The monomer–dimer gas on the hexagonal diamond lattice with two types of bond

The infinite hexagonal diamond lattice has sites A, B, C and D in each cell (r₁,r₂,r₃). With a bare letter meaning cell 0, the bonds of type 1 are the translates of A–B, A–B(−1,0,0), A–B(0,−1,0), A–D(0,0,−1), C–D, C–D(1,0,0) and C–D(0,1,0); those of type 2 are the translates of B–C. Dimers cover bonds, no two sharing a site, with activity 2z on type 1 and z on type 2, where z = 1. Bound the pressure p = lim (ln Z)/N per site.

Bounds are rounded outwards (lower ones down, upper ones up), and the gaps between them come from the printed numbers.

By Heilmann–Lieb the matching polynomial's roots are real, with squares x ≤ 4×6 = 24, as a path continues along bonds of total weight at most 6. So p is the mean of g(x) = ½ ln(1 + x), whose derivatives alternate in sign. By Godsil, ⟨xᵏ⟩ counts closed walks of length 2k on the tree of self-avoiding paths, each outward step weighted by its activity over z.

From A or D, the paths of 1, 2, … steps weigh 8, 42, 240, 1344, 7440, and the closed walks of 2, 4, … steps 8, 8² + 3×2×5 + 2×6 = 106, 8³ + 2×8×42 + 3×2×5² + 2×6² + 240 = 1646, then 27742 and 491942.
From B or C, the paths of 1, 2, … steps weigh 7, 42, 228, 1272, 7176, and the closed walks of 2, 4, … steps 7, 7² + 3×2×6 + 6 = 91, 7³ + 2×7×42 + 3×2×6² + 6² + 228 = 1411, then 23827 and 423523.
With eight rings of 6 bonds per cell, of total weight 368, the mean first departs from that on the tree of all non-reversing paths at k = 6: 16826033/2 − 12×368/4 = 16823825/2.

For k = 0, 1, …, the moments mₖ = ⟨xᵏ⟩ begin 1, 15/2, 197/2, 3057/2, 51569/2, 915465/2, 16823825/2, 317015385/2. The means of (24 − x)xᵏ begin 33/2, 163/2, 1671/2, 21799/2, 322191/2, 5147335/2.

A Gauss, Radau or Lobatto rule replaces the spectrum by a few weighted nodes with the same moments up to order K, fixing none, one or both ends of x's range as nodes. The others are the roots of a polynomial that is orthogonal under the weight which vanishes at those ends. The rule integrates a Hermite interpolant of g, whose remainder has one sign, so rules with a node at 0 give lower bounds and the others upper bounds.
K = 1: Lobatto gives (11/16) g(0) + (5/16) g(24), so p ≥ 0.502.
   Gauss gives g(15/2), so p ≤ 1.071.
K = 2: Radau gives (169/394) g(0) + (225/394) g(197/15), so p ≥ 0.756.
   Radau gives 0.86566 g(163/33) + (169/1258) g(24) ≈ 0.7711 + 0.2162, so p ≤ 0.988.
K = 3: Lobatto gives 0.35625 g(0) + 0.57825 g(1671/163) + 0.065503 g(24) ≈ 0 + 0.700 + 0.105, so p ≥ 0.805.
   Gauss, from the roots of 13x² − 243x + 542, gives 0.6366 g(2.589) + 0.3634 g(16.10) ≈ 0.407 + 0.516, so p ≤ 0.923.
K = 4: Radau, from the roots of 3523x² − 85653x + 406922, gives 0.2741 g(0) + 0.479495 g(6.47557) + 0.24640 g(17.837) ≈ 0 + 0.48229 + 0.36169, so p ≥ 0.843.
   Radau, from the roots of 14287x² − 223497x + 380498, gives 0.55748 g(1.944) + 0.40816 g(13.70) + 0.034364 g(24) ≈ 0.301 + 0.549 + 0.055, so p ≤ 0.905.
K = 5: Lobatto, from the roots of 190249x² − 4022751x + 15796190, gives 0.2420 g(0) + 0.4411 g(5.211) + 0.2981 g(15.93) + 0.01882 g(24) ≈ 0 + 0.4028 + 0.4217 + 0.0303, so p ≥ 0.854.
   Gauss, from the roots of 9295x³ − 278057x² + 2046962x − 2171008, gives 0.4529 g(1.271) + 0.37235 g(9.708) + 0.17479 g(18.94) ≈ 0.186 + 0.441 + 0.262, so p ≤ 0.889.
K = 6: Radau, from the roots of 542752x³ − 19193463x² + 191423009x − 468339618, gives 0.1999 g(0) + 0.3730 g(3.636) + 0.2969 g(12.08) + 0.13016 g(19.648) ≈ 0 + 0.2861 + 0.3817 + 0.1970, so p ≥ 0.864.
   Radau, from the roots of 3822332x³ − 102351345x² + 654157507x − 573381558, gives 0.41095 g(1.039) + 0.35697 g(8.263) + 0.22169 g(17.475) + 0.010389 g(24) ≈ 0.1464 + 0.3973 + 0.3233 + 0.0167, so p ≤ 0.884.

Gaps are relative to the last row's midpoint, p ≈ 0.874, and some odd K are skipped.
K | p ≥ | p ≤ | gap/p
6 | 0.864 | 0.884 | 2.3%
7 | 0.867 | 0.879 | 1.4%
8 | 0.8707 | 0.8772 | 0.74%
10 | 0.8727 | 0.8750 | 0.26%
12 | 0.87340 | 0.87423 | 0.095%
13 | 0.87351 | 0.87402 | 0.058%
These rules and 13 exact moments took 0.5 s. The Mayer series begins 15/4 − 197/8 + 1019/4 − 51569/16 ≈ −2989, with growing terms. At K = 8, knowing only x ≤ 48 gives p ≤ 0.8781, and having no ceiling p ≤ 0.8788, which multiply the gap by 1.1 and 1.2.

The covered share of the sites is ρ = ⟨zx/(1 + zx)⟩. Its derivatives in x alternate too, and the rules without the top node are Padé approximants. These are the first few.
ρ ≤ 15z/(2 + 15z) ≤ 0.8824
ρ ≥ 225z/(30 + 394z) ≥ 0.5306
ρ ≤ (195z + 1084z²)/(26 + 486z + 1084z²) ≤ 0.8014
ρ ≥ (52845z + 590764z²)/(7046 + 171306z + 813844z²) ≥ 0.6486
ρ ≤ (139425z + 2339740z² + 4342016z³)/(18590 + 556114z + 4093924z² + 4342016z³) ≤ 0.7571
K = 13 gives 0.7173 ≤ ρ ≤ 0.7203. The Bethe approximation, which ignores rings, gives p ≈ 0.87353, and that is not excluded by the bounds.